A Delsarte–Yudin test of an extended cyclic code of length 34 and dimension 11 over GF(2) as a ground state of 1/r² on S³³

N = 2048 classical particles lie on the unit sphere in ℝ³⁴, and r is the chord between two. The energy E sums 1/r² over all 2096128 pairs, and E₀ is its minimum. The candidate is the sequences of length 33 over GF(2) that obey the linear recurrence with characteristic polynomial z¹¹ + z⁹ + z⁶ + z⁵ + z² + 1, each followed by its sum, with each symbol replaced by ±1 and the whole vector normalized.

Bounds are rounded outwards (lower ones down, upper ones up). Unlike other decimals, differences from a bound (also as percentages) use its printed value.

Words that differ in w places have the inner product 1 − (1/17)w. The code is linear, and listing it gives each word's partners as 198 at w = 12, 330 at w = 14, 495 at w = 16, 495 at w = 18, 330 at w = 20, 198 at w = 22, 1 at w = 34.

With t = x·y = 1 − r²/2, a pair has f(t) = 1/(2 − 2t). The zonal polynomials of S³³ are P₁ = t, P₂ = (34t² − 1)/33, P₃ = (12t³ − t)/11, P₄ = (456t⁴ − 72t² + 1)/385, P₅ = (304t⁵ − 76t³ + 3t)/231, P₆ = (4256t⁶ − 1520t⁴ + 114t² − 1)/2849, … Decimals are calculated from unrounded values, and then rounded.
t | partners n | f | P₂ | P₃ | P₄ | P₅
−1 | 1 | 1/4 | 1 | −1 | 1 | −1
−5/17 | 198 | 17/44 | 1/17 | −5/4913 | −0.0047170 | 16445/9938999
−3/17 | 330 | 17/40 | 1/561 | 543/54043 | −1909/918731 | −0.00070897
−1/17 | 495 | 17/36 | −5/187 | 277/54043 | 0.0019645 | −0.00069790
1/17 | 495 | 17/32 | −5/187 | −277/54043 | 0.0019645 | 0.00069790
3/17 | 330 | 17/28 | 1/561 | −543/54043 | −1909/918731 | 0.00070897
5/17 | 198 | 17/24 | 1/17 | 5/4913 | −0.0047170 | −0.0016546
So E/N = ½ Σ n f = 236169/448. The candidate's structure factors S_k = 1 + Σ n P_k are S₁ = 0, S₂ = 0, S₃ = 0, S₄ = 0.70550, S₅ = 0, S₆ = 2.0960, so it's a 3-design. Any configuration's S_k are sums of squares, and for h = Σ c_k P_k,
2E/N = 2048c₀ − h(1) + Σ n (f − h) + Σ_(k≥1) c_k S_k.
A bound needs h ≤ f and c₁, c₂, … ≥ 0.

In an ideal 5-design, the 2047 partners would have Σt = −1, Σt² = 1007/17, Σt³ = −1, Σt⁴ = 205/51, Σt⁵ = −1. Gauss quadrature puts them at the roots of 1548t³ + 612t² − 95t − 17, that is at −0.4758, −0.1169, 0.1974, with weights 49.96, 1181.71, 815.33. Let h touch f nearby. The divided differences of f at −1/2, −1/2, −1/7, −1/7, 1/5, 1/5 are
order 0: 1/3, 1/3, 7/16, 7/16, 5/8, 5/8
order 1: 2/9, 7/24, 49/128, 35/64, 25/32
order 2: 7/36, 49/192, 245/512, 175/256
order 3: 49/288, 245/768, 1225/2048
order 4: 245/1152, 1225/3072
order 5: 1225/4608
Newton's products expand as
t + 1/2 = 1/2 + P₁
(t + 1/2)² = 19/68 + P₁ + (33/34) P₂
(t + 1/2)²(t + 1/7) = 33/476 + (10/21) P₁ + (132/119) P₂ + (11/12) P₃
(t + 1/2)²(t + 1/7)² = 239/9996 + (39/196) P₁ + (87747/126616) P₂ + (33/28) P₃ + (385/456) P₄
(t + 1/2)²(t + 1/7)²(t − 1/5) = 107/99960 + (5053/223440) P₁ + (4917/33320) P₂ + (2959/5880) P₃ + (11/12) P₄ + (231/304) P₅
So h = 323333/626688 + 0.5460148 P₁ + 0.5640674 P₂ + (19921/36864) P₃ + (148225/350208) P₄ + (94325/466944) P₅. The slack f − h = (1225/4608)(t + 1/2)²(t + 1/7)²(t − 1/5)²/(1 − t) is nonnegative on [−1, 1). Hence E₀/N ≥ (2048c₀ − h(1))/2 = (2048 × 323333/626688 − 67/24)/2, and
526.926 ≤ E₀/N ≤ 527.163.

These bounds differ by 0.237, which is 22% of the 1.10 saved over random positions. Of the slack, 7.4% comes from t = −1, 2.0% from t = −5/17, 0.3% from t = −3/17, 2.4% from t = −1/17, 7.5% from t = 1/17, 0.6% from t = 3/17, 16.8% from t = 5/17 and 63.0% from S₄.

Lower degrees give 511 (degree 1, contacts at −0.0005), 519.1 (degree 2, contacts at −1, 0.028), 526.48 (degree 3, contacts at −0.178, 0.162) and 526.79 (degree 4, contacts at −1, −0.155, 0.179).